Free energy of the Ising model with couplings of both signs on the Lieb lattice with two types of bond

The infinite Lieb lattice has sites A, B and C in each cell (x,y). With a bare letter meaning cell 0, the bonds of type 1 are the translates of A–B, A–B(−1,0) and A–C; those of type 2 are the translates of A–C(0,−1). Each site has a spin + or −, and δᵢⱼ is 1 for equal spins and 0 otherwise. The Boltzmann weight has a factor 3^δᵢⱼ for each bond of type 1 and (1/8)^δᵢⱼ for each bond of type 2. Up to a shift of the energy's zero, that is H = −ΣJσᵢσⱼ with βJ₁ = 0.549 and βJ₂ = −1.040. Z sums these weights on a box of N sites with free boundaries. Bound p = lim (ln Z)/N, which is −βf per site.

Bounds are rounded outwards (lower ones down, upper ones up). Gaps and percentages come from the printed numbers.

Label sublattices by y mod 2, and give the states +, − independent probabilities (92/93, 1/93) on A₀; (1/93, 92/93) on A₁; (17/19, 2/19) on B₀; (2/19, 17/19) on B₁; (22/23, 1/23) on C₀; (1/23, 22/23) on C₁. By Gibbs–Bogoliubov, p is at least any state's entropy plus its mean log weight, here 0.19159 + 0.90640 ln 3 + 0.01777 ln(1/8), so p ≥ 1.1504.

Order the sites by y, then x, then letter, and write the weight as a product of one factor W per site, which depends on that site and on a few earlier ones, its shield. Summing over the last site turns its W into a number R(shield), and so on backwards, so each site multiplies Z by between min R and max R. Moving a positive factor from some sites in one W to their translates in another leaves p unchanged, and can make R more even. Each site is numbered 0, and its shield 1, 2, … is the first k of its list, but always includes those before the semicolon, with which it interacts.
A: B(−1,0), C(0,−1); C(1,−1), C(−1,0), C(2,−1), C(−2,0), C(3,−1), C(−3,0), C(4,−1), C(−4,0), C(5,−1)
B: A; C(1,−1), C(2,−1), C(3,−1), C(−1,0), C(4,−1), C(−2,0), C(5,−1), C(−3,0), C(6,−1), C(−4,0)
C: A; C(−1,0), C(−2,0), B, C(1,−1), C(2,−1), C(−3,0), C(3,−1), C(−4,0), C(4,−1), C(−5,0)
Shield states are listed up to reversing all spins.

With nothing moved, only the sites that interact with site 0 matter.
A: W = 3^δ₀₁ · (1/8)^δ₀₂, so R(++) = 3/8 + 1 = 11/8, R(+−) = 3 + 1/8 = 25/8.
B: W = 3^δ₀₁, and R = 3 + 1 = 4 always.
C: W = 3^δ₀₁, and R = 3 + 1 = 4 always.
Hence 11/8 × 4 × 4 ≤ e^(3p) ≤ 25/8 × 4 × 4, and 1.030 ≤ p ≤ 1.305.

At k = 2, move factors from 1,2 of A to 0,2 of B.
A: W = 3^δ₀₁ · (1/8)^δ₀₂ · (9/4)^δ₁₂, so R(++) = 27/32 + 9/4 = 99/32, R(+−) = 3 + 1/8 = 25/8.
B: W = 3^δ₀₁ · (4/9)^δ₀₂, so R(++) = 4/3 + 1 = 7/3, R(+−) = 3 + 4/9 = 31/9.
C: W = 3^δ₀₁, and R = 3 + 1 = 4 always.
Hence 99/32 × 7/3 × 4 ≤ e^(3p) ≤ 25/8 × 31/9 × 4, and 1.120 ≤ p ≤ 1.255.

At k = 3, move factors from 1,2 of A to 0,2 of B; 1,3 of A to 0,3 of B; 2,3 of A to 2,0 of C and 1,2 of B to 0,3 of A.
A: W = 3^δ₀₁ · (1/8)^δ₀₂ · (9/4)^δ₁₂ · (12/11)^δ₁₃ · (7/9)^δ₂₃ · (9/13)^δ₀₃, so R(+++) = 0.496 + 1.909 = 2.405, R(++−) = 0.84375 + 1.55769 ≈ 2.401, R(+−+) = 2.266 + 0.136 = 2.402, R(+−−) = 2.3333 + 0.0673 ≈ 2.401.
B: W = 3^δ₀₁ · (4/9)^δ₀₂ · (11/12)^δ₀₃ · (13/9)^δ₁₂, so R(+++) = 143/81 + 13/9 = 260/81, R(++−) = 52/27 + 143/108 = 13/4, R(+−+) = 11/4 + 4/9 = 115/36, R(+−−) = 3 + 11/27 = 92/27.
C: W = 3^δ₀₁ · (9/7)^δ₀₂, so R(+++) = R(++−) = 27/7 + 1 = 34/7, R(+−+) = R(+−−) = 3 + 9/7 = 30/7.
Hence, rounding outwards, 2.400 × 115/36 × 30/7 ≤ e^(3p) ≤ 2.405 × 92/27 × 34/7, and 1.164 ≤ p ≤ 1.228.

At k = 5, move factors from 1,2 of A to 0,2 of B; 1,3 of A to 0,3 of B; 2,4 of A to 5,0 of C; 2,3 of A to 2,0 of C; 1,2 of B to 0,3 of A; 1,2 of C to 0,4 of A and 1,5 of C to 0,3 of A.
A: W = 3^δ₀₁ · (1/8)^δ₀₂ · (20/9)^δ₁₂ · (13/12)^δ₁₃ · (12/11)^δ₂₄ · (37/49)^δ₂₃ · (7/10)^δ₀₃ · (23/20)^δ₀₄ · (23/24)^δ₀₃, so R(+++++) = R(++++−) = 2.557, R(+++−+) = R(+++−−) = 2.548, R(++−++) = R(++−+−) = 1.0455 + 1.6263 ≈ 2.672, R(++−−+) = R(++−−−) = 0.8333 + 1.7144 ≈ 2.548, R(+−+++) = R(+−++−) = 2.643, R(+−+−+) = R(+−+−−) = 2.548, R(+−−++) = R(+−−+−) = 2.668, R(+−−−+) = R(+−−−−) = 2.551.
B: W = 3^δ₀₁ · (9/20)^δ₀₂ · (12/13)^δ₀₃ · (10/7)^δ₁₂, so R(++−++) = R(++−+−) = R(++−−+) = R(++−−−) = 27/14 + 120/91 = 591/182, R(+−+++) = R(+−++−) = R(+−+−+) = R(+−+−−) = 36/13 + 9/20 = 837/260, R(+−−++) = R(+−−+−) = R(+−−−+) = R(+−−−−) = 3 + 27/65 = 222/65, and otherwise R = 292/91.
C: W = 3^δ₀₁ · (11/12)^δ₀₅ · (49/37)^δ₀₂ · (20/23)^δ₁₂ · (24/23)^δ₁₅, so R(++++−) = R(+++−−) = R(++−+−) = R(++−−−) = 3.455 + 0.797 = 4.252, R(+−+++) = R(+−+−+) = R(+−−++) = R(+−−−+) = 2.86957 + 1.38190 ≈ 4.251, R(+−++−) = R(+−+−−) = R(+−−+−) = R(+−−−−) = 3.000 + 1.214 = 4.214, and otherwise R = 4.212.
Hence, rounding outwards, 2.547 × 292/91 × 4.211 ≤ e^(3p) ≤ 2.672 × 222/65 × 4.252, and 1.179 ≤ p ≤ 1.220.

Next, arbitrary moved factors are optimized for each side separately, the lower one by a local search. The upper bound is then the Markov entropy decomposition, which replaces the entropy per site by that of a site given its shield. Gaps are relative to Δ = p − 0.8959, the gain over uniformly random states, which is 0.303 at the midpoint of the best bounds.
k | shield states | p ≥ | p ≤ | gap/Δ | time
1 | 4 | 1.030 | 1.305 | 91% | 0.06 s
2 | 6 | 1.122 | 1.254 | 44% | 0.07 s
3 | 12 | 1.166 | 1.225 | 19% | 0.08 s
4 | 24 | 1.178 | 1.218 | 13% | 0.09 s
5 | 48 | 1.189 | 1.207 | 5.9% | 0.1 s
7 | 192 | 1.1956 | 1.2013 | 1.9% | 0.2 s
9 | 768 | 1.1974 | 1.1996 | 0.73% | 0.9 s
11 | 3,072 | 1.19811 | 1.19898 | 0.29% | 22 s

Adding C(2,−1) for A, C(−1,0) for B and C(1,−1) for C at k = 5 divides the gap by 2.2, while adding C(−1,0) for A, C(3,−1) for B and B for C at k = 4 removes 32% of it. The table's lower bounds first beat the product state's at k = 3. The Bethe approximation, 1.1945, lies 1.2% of Δ below the best lower bound. At k = 7, the upper bound is 1.305 with nothing moved, no better with one-site factors, 1.2023 with pairs, no better with triples and 1.2013 with four-site factors, as with all factors.

The local distribution that attains the k = 11 upper bound has, uncertified, ⟨δᵢⱼ⟩ = 0.775 on type 1 and ⟨δᵢⱼ⟩ = 0.103 on type 2, against 0.906 and 0.053 in the product state. With the weight (1/8)^(δᵢⱼ) changed to w^(δᵢⱼ), w = 5/48 gives p ≤ 1.19326 and w = 3/20 gives p ≤ 1.20578. As p is convex in ln w, with slope (1/3)⟨δᵢⱼ⟩ on type 2, chords to p ≥ 1.19811 prove 0.079 ≤ ⟨δᵢⱼ⟩ ≤ 0.127, averaged over bonds of type 2.